Choosing moments to bound the energy of a seven-site cluster with eight bonds in the extended Hubbard model

The seven sites have one orbital each, and the eight bonds are 1–2–3, 5–6–7, 1–3, 1–5, 1–7 and 2–4. The Hamiltonian is H = −t Σ hᵢⱼ + U Σ nᵢ↑nᵢ↓ + V Σ (nᵢ − 1)(nⱼ − 1), where hᵢⱼ = Σσ (c†ᵢσ cⱼσ + h.c.) hops along a bond. Here t = 1, U = 12 and V = 1.5 on the bonds, so energies are in units of t.

E₀ is the lowest energy of this finite lattice model with seven electrons. Which of nine families of constraints raise a lower bound on it most cheaply?

Bounds are rounded outwards (lower ones down, upper ones up). Unless stated otherwise, gaps and percentages come from the printed numbers.

The one-electron levels are −2.574, −1.414, −0.275, 0, 0.638, 1.414 and 2.212, so seven free electrons leave an open shell, with one in the orbital at 0, at a total of −8.53. With the interaction, the best determinant found gives E₀ ≤ −1.3175, and a Lanczos vector of spin 1/2 over 1225 determinants gives E₀ ≤ −1.8321. Their difference, 0.5146, serves as the correlation energy.

A ground state chosen with total Sᶻ = ½ makes the matrix ⟨A†B⟩ positive semidefinite for A, B in any list of operators, and has ⟨A†(Σnᵢ − 7)⟩ = ⟨A†(Sᶻ − ½)⟩ = 0, so the least ⟨H⟩ under these conditions is a lower bound. The first list has 1, cᵢσ, nᵢ, nᵢ↑nᵢ↓, cᵢ↑cᵢ↓, the spins Sᵢ and their adjoints. Averaging over the symmetry (5↔7) leaves 223 unknown moments, and the bound is −8.2408. No state has the optimal moments found. They make site 2 empty, single and double with probabilities p₀ = 0.000, p₁ = 1.000 and p₂ = 0.000, for which Cauchy–Schwarz limits √(⟨h₁₂⟩² + ⟨h₂₃⟩² + ⟨h₂₄⟩²) to √(8p₁)(√p₀ + √p₂) = 0.00, yet they have √(0.300² + 0.873² + 1.723²) = 1.95.

At site 2 the equations of motion are
  [c₂↑, H] = −c₁↑ − c₃↑ − c₄↑ + 12n₂↓c₂↑ + φc₂↑,
  [n₂↓c₂↑, H] = 12n₂↓c₂↑ + φn₂↓c₂↑ − (n₂↓c₁↑ − S⁻₂c₁↓ + c†₁↓c₂↑c₂↓) − (n₂↓c₃↑ − S⁻₂c₃↓ + c†₃↓c₂↑c₂↓) − (n₂↓c₄↑ − S⁻₂c₄↓ + c†₄↓c₂↑c₂↓),
where φ = 1.5(n₁ − 1) + 1.5(n₃ − 1) + 1.5(n₄ − 1) is the potential of the other sites.
They suggest some of these nine candidates, each taken together with adjoints, spin-rotated images and i ↔ j:
- Hubbard operators: nᵢ↓cᵢ↑ on the 7 sites
- bond hops: c†ᵢσ cⱼσ′ on the 8 bonds
- bond pairs: cᵢσ cⱼσ′ on the 8 bonds
- spin-dressed electrons: Sᶻᵢcⱼ↑ + S⁻ᵢcⱼ↓ on the 8 bonds
- pair-dressed holes: c†ⱼ↓cᵢ↑cᵢ↓ on the 8 bonds
- spin-dressed Hubbard operators: Sᶻᵢ(nⱼ↓ − ½)cⱼ↑ + S⁻ᵢ(nⱼ↑ − ½)cⱼ↓ on the 8 bonds
- distant spin dressings: Sᶻᵢcₖ↑ + S⁻ᵢcₖ↓ on the 8 pairs i, k two bonds apart
- three-site density matrices: ρ ⪰ 0 on the 11 connected triples
- stationarity conditions: ⟨[H, A†B]⟩ = 0, true of any eigenstate, for A and B of the form cᵢ↑ or nᵢ↓cᵢ↑

Each round tries every candidate left. The table gives the share of the remaining gap that it closes, and in brackets the moments that it adds. Of those that close at least 2% and a third of the round's largest share, the best per added moment is kept. A row ends when its family is kept. We stop after six rounds. Figures for sets whose bounds aren't printed use unrounded values.

candidate | round 1 | round 2 | round 3 | round 4 | round 5 | round 6
Hubbard operators | 84% (94)
bond hops | 87% (382) | 39% (358) | 56% (288)
bond pairs | 73% (182) | 5% (158) | 1% (130) | 15% (88) | 25% (88)
spin-dressed electrons | 0% (284) | 54% (346)
pair-dressed holes | 58% (234) | 5% (314) | 3% (467) | 20% (429) | 35% (563) | 20% (539)
spin-dressed Hubbard operators | <0.1% (321) | 34% (346) | 11% (446) | 19% (446) | 32% (608) | 34% (608)
distant spin dressings | 0% (262) | 14% (320) | 30% (550) | 43% (498)
three-site density matrices | 93% (1252) | 76% (1182) | 86% (988) | 68% (880) | 64% (820) | 52% (796)
stationarity conditions | 0% (122) | 0% (122) | 0% (122) | 0.2% (110) | 0.1% (110) | 0.3% (108)

round | added | moments | largest block | seconds for the kept set | E₀ ≥ | gap/correlation energy
1 | Hubbard operators | 317 | 17 | 0.09 | −2.8361 | 195%
2 | spin-dressed electrons | 663 | 24 | 0.3 | −2.2901 | 89%
3 | bond hops | 951 | 41 | 0.9 | −2.0344 | 39%
4 | distant spin dressings | 1449 | 41 | 2.4 | −1.9467 | 22%
5 | bond pairs | 1537 | 41 | 2.8 | −1.9179 | 17%
6 | three-site density matrices | 2333 | 41 | 9.1 | −1.8732 | 8.0%

The spin-dressed electrons work together with the Hubbard operators: they raise the bound by under 0.001 in round 1, but by 0.5460 in round 2. Once the Hubbard operators are in, the gain from three-site density matrices falls from 5.970 to 0.758. Leaving one family out of the final set multiplies its gap by 2.6 (Hubbard operators), 2.9 (spin-dressed electrons), 1.03 (bond hops), 1.54 (distant spin dressings), 1.00 (bond pairs) and 2.1 (three-site density matrices).

Here are some uncertified moments of the optima found, beside the symmetry-averaged trial state's. Spin correlations are left out where the energy needn't fix them yet.

moment | round 1 | round 2 | round 6 | trial state
⟨n₁⟩ | 0.997 | 0.999 | 1.000 | 1.001
⟨n₂⟩ | 1.000 | 1.000 | 1.002 | 1.001
⟨n₃⟩ | 1.003 | 1.000 | 0.997 | 0.997
⟨n₄⟩ | 1.000 | 1.000 | 1.001 | 1.000
⟨n₁↑n₁↓⟩ | 0.058 | 0.048 | 0.034 | 0.033
⟨n₂↑n₂↓⟩ | 0.043 | 0.037 | 0.029 | 0.028
⟨n₃↑n₃↓⟩ | 0.027 | 0.021 | 0.018 | 0.016
⟨n₄↑n₄↓⟩ | 0.015 | 0.018 | 0.015 | 0.015
⟨n₅↑n₅↓⟩ | 0.031 | 0.030 | 0.022 | 0.021
⟨h₁₂⟩ | 0.631 | 0.407 | 0.241 | 0.213
⟨h₁₃⟩ | 0.589 | 0.421 | 0.425 | 0.364
⟨h₁₅⟩ | 0.613 | 0.567 | 0.450 | 0.451
⟨h₂₃⟩ | 0.594 | 0.428 | 0.402 | 0.387
⟨h₂₄⟩ | 0.626 | 0.670 | 0.612 | 0.624
⟨S₁·S₂⟩ | – | −0.182 | −0.063 | −0.038
⟨S₁·S₃⟩ | – | −0.239 | −0.304 | −0.238
⟨S₁·S₅⟩ | – | −0.449 | −0.383 | −0.407
⟨S₂·S₃⟩ | – | −0.275 | −0.279 | −0.271

The mean occupations per one-electron orbital, each rounded on its own, are:

level | round 1 | round 2 | round 6 | trial state
−2.574 | 1.754 | 1.592 | 1.506 | 1.494
−1.414 | 1.504 | 1.458 | 1.388 | 1.367
−0.275 | 1.105 | 1.133 | 1.124 | 1.111
0.000 | 1.000 | 0.998 | 1.000 | 1.000
0.638 | 0.776 | 0.835 | 0.830 | 0.868
1.414 | 0.557 | 0.595 | 0.639 | 0.639
2.212 | 0.303 | 0.390 | 0.513 | 0.521

With the multipliers checked in interval arithmetic, the families kept give −1.8732 ≤ E₀ ≤ −1.8321. For other values of V, here is the bracket with the first list and Hubbard operators, and the share of it that one more family closes.

V | 0 | 3 | 6 | 12
E₀ ≤ | −1.627 | −2.091 | −3.175 | −36.625
E₀ ≥ | −2.266 | −3.742 | −8.646 | −38.194
bond hops | 13% | 56% | 61% | 84%
bond pairs | 5% | 4% | 2% | 5%
spin-dressed electrons | 74% | 37% | 7% | 3%
pair-dressed holes | 5% | 3% | 2% | 11%
spin-dressed Hubbard operators | 60% | 14% | 2% | 3%
distant spin dressings | 13% | 14% | 4% | 1%
three-site density matrices | 68% | 81% | 70% | 90%
stationarity conditions | 1% | 0% | 0% | 0%